Hydrogen in a spherical cavity with a Neumann wall: local-energy bounds

In atomic units, H = −½∇² − 1/r acts in the 3D continuum region r < 2, with ∂ψ/∂r = 0 at r = 2. Bound E, the lowest level with ℓ = 0, from both sides. Levels are counted within that sector.

Bounds are rounded outwards (lower ones down, upper ones up). Gaps come from the printed numbers.

Put r = 2x and write the radial function as f(x). On 0 < x < 1,
  Hf = [−x f″ − 2f′ − 4f]/(8x).
The boundary condition is f′(1) = 0. If f > 0 inside, E lies between the extremes of the local energy e = Hf/f (Barta). For e to stay finite, f needs f′(0) = −2f(0) (the cusp).

For f = a₀ + a₁x + a₂x² that means 2a₀ + a₁ = 0 and a₁ + 2a₂ = 0, so f = 1 − 2x + x². It has a multiple zero at an end, and gives no two-sided bound.

Degree 4 allows:
  f = 3 − 6x + 8x² − 6x³ + 2x⁴,
  f′ = −6 + 16x − 18x² + 8x³,
  f″ = 16 − 36x + 24x²,
  8x·Hf = −24x + 40x² − 16x³ − 8x⁴,
  e = (−3 + 5x − 2x² − x³)/(3 − 6x + 8x² − 6x³ + 2x⁴).
Expand both polynomials in x^j(1 − x)^(4 − j):
j | numerator | denominator | ratio
0 | −3 | 3 | −1.000
1 | −7 | 6 | −1.167
2 | −5 | 8 | −0.625
3 | −2 | 4 | −0.500
4 | −1 | 1 | −1.000
The denominators are positive, so f has no other zero and e is a weighted mean of the ratios. Rows 1 and 3 prove −1.167 ≤ E ≤ −0.500. Subdivision sharpens that to −1.020 ≤ E ≤ −0.719, with e least near x = 0.11.

Degree 7 does better:
  f = 94 − 188x + 229x² − 179x³ + 108x⁴ − 47x⁵ + 14x⁶ − 2x⁷,
  f′ = −188 + 458x − 537x² + 432x³ − 235x⁴ + 84x⁵ − 14x⁶,
  f″ = 458 − 1074x + 1296x² − 940x³ + 420x⁴ − 84x⁵,
  8x·Hf = −622x + 1232x² − 1444x³ + 978x⁴ − 400x⁵ + 56x⁶ + 8x⁷,
  e = (−311 + 616x − 722x² + 489x³ − 200x⁴ + 28x⁵ + 4x⁶)/(376 − 752x + 916x² − 716x³ + 432x⁴ − 188x⁵ + 56x⁶ − 8x⁷).
Expand both polynomials in x^j(1 − x)^(7 − j):
j | numerator | denominator | ratio
0 | −311 | 376 | −0.82713
1 | −1561 | 1880 | −0.83032
2 | −3557 | 4300 | −0.82721
3 | −4766 | 5744 | −0.82974
4 | −4029 | 4848 | −0.83106
5 | −2149 | 2588 | −0.83037
6 | −675 | 812 | −0.83128
7 | −96 | 116 | −0.82759
Rows 6 and 0, rounded outwards, prove −0.83129 ≤ E ≤ −0.82712. Subdivision sharpens that to −0.83034 ≤ E ≤ −0.82712, with e least near x = 0.72.

The next level in the sector is Δ ≈ 1.84 higher. Polynomials fitted to flatten e about a numerical solution's energy, checked exactly, give:
degree | lower | upper | gap/Δ | seconds
4 | −0.877 | −0.778 | 0.054 | 0.006
6 | −0.8303 | −0.8287 | 8.7e-4 | 0.009
8 | −0.829514 | −0.829499 | 8.2e-6 | 0.02
10 | −0.829506686 | −0.829506616 | 3.8e-8 | 0.02

At E ≈ −0.8295 the eigenfunction's series begins 1 − 2x + 2.44x² − 1.92x³ + 1.19x⁴ − 0.584x⁵, and f/94 begins 1 − 2x + 2.44x² − 1.90x³ + 1.15x⁴ − 0.5x⁵. The printed f of degree 7 has ⟨r⟩ ≈ 1.329, against 1.329 for the eigenfunction (both uncertified). Its bounds are 0.0018 Δ apart, while its mean energy is only 3.3e-8 Δ above E (from unrounded values).

Local-energy bounds on the lowest level at four values of ℓ:
ℓ | lower | upper
0 | −0.8296 | −0.8295
1 | −0.1251 | −0.1249
2 | 0.7727 | 0.7728
3 | 1.9458 | 1.9459
So E lies below every level of ℓ = 1, 2 and 3.